Certified bond orders and charges of 1,4-dihydro-1,4-azaborine in the Hubbard model

The molecule is C₄H₆BN, with the SMILES B1C=CNC=C1. Its six heavy atoms, numbered in that order, have one π orbital each, and the six bonds are 1–2–3–4–5–6 and 1–6. The Hamiltonian is H = −t Σ hᵢⱼ + Σ εᵢnᵢ + U Σ nᵢ↑nᵢ↓, where hᵢⱼ = Σσ (c†ᵢσ cⱼσ + h.c.) hops along a bond. Here t = 1 and U = 4, so energies are in units of t. The site energy εᵢ is 3 on boron 1, −3.5 on nitrogen 4, and 0 elsewhere.

Consider the lowest state of this finite lattice model with six π electrons and total spin S = Sᶻ = 0, or the equal mixture if there are several. We bound its expectation values of 10 local operators X, such as h₂₃, n₄, n₁↑n₁↓ and S₂·S₃. A bond's order is ⟨hᵢⱼ⟩/2.

Bounds are rounded outwards (lower ones down, upper ones up, after a tiny safety margin that can shift even round values). Ratios and percentages come from the printed numbers.

The Hückel levels are −4.031, −1.037, −1, 0.963, 1 and 3.605, so six free electrons close a shell below a gap of 1.963. Atom by atom, the frontier orbitals are (0, 0.50, 0.50, 0, −0.50, −0.50) at −1 and (0.29, 0.30, −0.58, 0.26, −0.58, 0.30) at 0.963. A Lanczos vector of spin 0 over 400 determinants shows that the lowest singlet has ⟨H⟩ ≤ −6.0500, against −5.2713 for the best determinant found, a correlation energy of 0.7787. So that singlet's ⟨X⟩ lies between the least and greatest values over all moments that obey its ceiling on ⟨H⟩, make ⟨A†B⟩ a positive semidefinite matrix, and have ⟨A†Z⟩ = 0 for Z = Σnᵢ − 6 and the total Sᶻ and S⁺. They are also invariant under spin rotations and the symmetry (2↔6, 3↔5). A and B run over 1, cᵢσ, nᵢ, nᵢ↑nᵢ↓, cᵢ↑cᵢ↓ and the spins Sᵢ and the families below, together with adjoints, spin-rotated images and i ↔ j.

level | added | moments | ⟨H⟩ ≥ | room under the ceiling | room/correlation energy | seconds for all X
1 | nᵢ↓cᵢ↑ on the 6 atoms | 94 | −6.4178 | 0.3678 | 47% | 1.1
2 | Sᶻᵢcⱼ↑ + S⁻ᵢcⱼ↓ on the 6 bonds; Sᶻᵢcₖ↑ + S⁻ᵢcₖ↓ on the 6 pairs i, k two bonds apart | 287 | −6.1064 | 0.0564 | 7.2% | 2.9
3 | c†ⱼ↓cᵢ↑cᵢ↓ on the 6 bonds; c†c and cc on all 15 pairs (the D, Q and G conditions); nᵢcⱼ↑ on the 6 bonds | 691 | −6.0714 | 0.0214 | 2.7% | 14
4 | stationarity conditions, ⟨[H, A†B]⟩ = 0, true of any eigenstate, for A and B of the form cᵢ↑ or nᵢ↓cᵢ↑ | 691 | −6.0702 | 0.0202 | 2.6% | 13

Each end of each interval on ⟨X⟩ has its own verified certificate.

X | free electrons | level 1 | level 2 | level 3 | level 4 | symmetry-averaged trial state
h₁₂ | 0.660 | [0.42, 1.21] | [0.63, 0.98] | [0.684, 0.899] | [0.754, 0.826] | 0.781
h₂₃ | 1.781 | [0.62, 1.63] | [1.13, 1.50] | [1.232, 1.445] | [1.305, 1.374] | 1.357
h₃₄ | 0.608 | [0.38, 1.18] | [0.58, 0.95] | [0.639, 0.860] | [0.710, 0.783] | 0.738
h₂₃ − h₃₄ | 1.173 | [−0.38, 1.09] | [0.26, 0.83] | [0.418, 0.759] | [0.533, 0.658] | 0.619
n₁ | 0.163 | [0.08, 0.72] | [0.19, 0.48] | [0.229, 0.402] | [0.278, 0.338] | 0.300
n₄ | 1.864 | [1.35, 1.94] | [1.57, 1.84] | [1.646, 1.807] | [1.708, 1.762] | 1.742
n₁↑n₁↓ | 0.007 | [−0.001, 0.097] | [0.000, 0.030] | [0.0017, 0.0200] | [0.0073, 0.0124] | 0.0089
n₄↑n₄↓ | 0.869 | [0.37, 0.94] | [0.58, 0.85] | [0.656, 0.810] | [0.716, 0.769] | 0.749
S₂·S₃ | −0.297 | [−0.70, 0.70] | [−0.522, −0.334] | [−0.501, −0.399] | [−0.476, −0.427] | −0.460
S₃·S₄ | −0.035 | [−0.53, 0.52] | [−0.155, −0.036] | [−0.120, −0.050] | [−0.098, −0.062] | −0.076

Level 2 proves that bond 2–3 has a higher order than 3–4 and that the interaction lowers ⟨S₂·S₃⟩. Subtracting level 4's intervals of h₂₃ and h₃₄ would give [0.522, 0.664], 1.14 times as wide as bounding the difference itself. Stationarity narrows the intervals by 49% for S₃·S₄ up to 72% for n₁↑n₁↓.

A worse trial state raises the ceiling. At level 3 the interval for h₃₄ then grows like this:

ceiling raised by | room | interval | width/√room
0 | 0.0214 | [0.639, 0.860] | 1.5
0.02 | 0.0414 | [0.594, 0.900] | 1.5
0.06 | 0.0814 | [0.528, 0.956] | 1.5
0.3 | 0.3214 | [0.290, 1.128] | 1.5

From the first row to the third, the width goes as the room to the power 0.49, near the ½ expected if the least energy at fixed ⟨X⟩ is quadratic in ⟨X⟩.